Two qubits with XX coupling, and one mode with bond coupling

With Pauli matrices X, Y, Z and an untruncated oscillator a, in units of a's quantum,
H = 0.5(Z₁ + Z₂) − 0.25X₁X₂ + a†a + X₁X₂(a + a†).
Bound the ground energy E from below, by sums of squares and by constraints on the ground state's moments.

Bounds are rounded outwards (lower ones down, upper ones up). Gaps and percentages come from the printed numbers, unless stated otherwise.

H is real and commutes with Z₁Z₂ and the relabelling (2 → 1, 1 → 2). A Ritz state with up to 12 quanta gives E ≤ −1.5444951, which is S ≈ 0.514 below the uncoupled level at −1.0308. Dropping the square A†A with A = X₁X₂ + a leaves −1 + 0.5(Z₁ + Z₂) − 0.25X₁X₂, so E ≥ −2.0308, a gap of 0.95 S.

Any other squares A†A may be dropped too, if what remains acts on the qubits alone. Letting A combine a, a† and qubit operators of the same symmetry gives −1.6122, closing 86% of that gap. Further terms in A, the best pair first, with the runners-up in brackets:
X₁X₂a and X₁X₂a†: −1.5887, 91% closed (in their place, the pair with Y₁Y₂a would reach about −1.5906 and that with (Z₁a + Z₂a) −1.6122).

Pruned and rounded, such a certificate is H = R + Σ Qᵢⱼvᵢ†vⱼ, with Q positive semidefinite and given by its lower triangle:
v = (1, X₁X₂, i(X₁Y₂ + Y₁X₂), a, a†, X₁X₂a, X₁X₂a†),
Q = [0.103; −0.027, 0.974; 0.019, −0.25, 0.072; 0.006, 0.528, −0.104, 0.432; −0.032, 0.339, −0.104, 0.107, 0.161; 0.142, 0.266, −0.067, 0.098, 0.098, 0.336; −0.009, −0.24, 0.067, −0.098, −0.098, −0.107, 0.071].
Expanding reproduces H's terms with oscillators, here up to adjoints and relabelling:
X₁X₂a: 0.142 − 0.009 + 0.528 + 0.339 = 1
a†a: 0.432 + 0.161 + 0.336 + 0.071 = 1
a: 0.006 − 0.032 + 0.266 − 0.24 = 0
Z₁a: 0.067 − 0.067 = 0
iX₁Y₂a: 0.104 − 0.104 = 0
a²: 0.107 − 0.107 = 0
X₁X₂a²: −0.098 + 0.098 = 0
X₁X₂a†a: 2·0.098 − 2·0.098 = 0
What remains is R = −1.453 − 0.144Z₁Z₂, whose lowest eigenvalue gives E ≥ −1.597. This short version closes 89% of the first gap.

Allowing every A that is linear in the oscillator is the same as minimizing ⟨H⟩ over moments of degree 2 with all ⟨A†A⟩ ≥ 0, and gives −1.5521. An eigenstate also has ⟨[H, O]⟩ = 0, which that optimum violates. Of the most violated cases, these four gain most, with shares from unrounded bounds:
[H, Z₁a] = −iY₁X₂ − Z₁a + 0.5iY₁X₂a − 2i(Y₁X₂a² + Y₁X₂a†a) has the mean −0.072. Imposed alone, it closes 12% of what is left.
[H, Y₁Y₂a] = Z₁Z₂ − i(X₁Y₂a + Y₁X₂a) − Y₁Y₂a has the mean −0.033. Imposed alone, it closes 9.2% of what is left.
[H, X₁X₂a] = −1 − X₁X₂a + i(X₁Y₂a + Y₁X₂a) has the mean 0.033. Imposed alone, it closes 9.2% of what is left.
[H, Y₁Y₂a²] = 2Z₁Z₂a − i(X₁Y₂a² + Y₁X₂a²) − 2Y₁Y₂a² has the mean −0.080. Imposed alone, it closes 7.4% of what is left.
A ground state has ⟨O†[H, O]⟩ ≥ 0 as well, since O cannot lower its energy. One case limits the fourth moment:
O = a²: ⟨2X₁X₂a†²a + 2a†²a²⟩ ≤ 0.

In the table O runs over the products whose commutator fits the degree, and ⟨Oᵢ†[H, Oⱼ]⟩ is a positive matrix.
constraints | moments | lower bound | gap/S | time
degree 2: squares | 21 | −1.5521 | 0.015 | 10 ms
and [H, O] | 21 | −1.5465 | 0.0039 | 20 ms
and O†[H, O] | 21 | −1.5465 | 0.0039 | 40 ms
degree 4: squares alone | 50 | −1.5521 | 0.015 | 40 ms
and O†[H, O] for O = a² | 50 | −1.54524 | 0.0014 | 30 ms
and [H, O] | 50 | −1.54484 | 6.7e-4 | 30 ms
and O†[H, O] | 50 | −1.5444977* | 5.1e-6 | 0.1 s
*Proved, but the solver was too inaccurate to tell whether these constraints give more.
Squares of degree 4 alone gain nothing, as their quartic terms cannot cancel. The solver's residuals are bounded with the ground state's ‖aᵏψ‖ ≤ 1, which follows from taking those powers for O. Maximizing ⟨H⟩ under the last row's constraints gives E ≤ −1.5444928 with no trial state.

With ⟨H⟩ held below the Ritz bound, the sixth row encloses these moments of the equal mixture of ground states:
moment | first row's optimum (uncertified) | proved
⟨Z₁⟩ | −0.570 | [−0.570, −0.567]
⟨X₁X₂⟩ | 0.647 | [0.696, 0.702]
⟨X₁X₂a⟩ | −0.715 | [−0.704, −0.700]
⟨a²⟩ | 0.715 | [0.700, 0.704]
⟨a†a⟩ | 0.609 | [0.600, 0.605]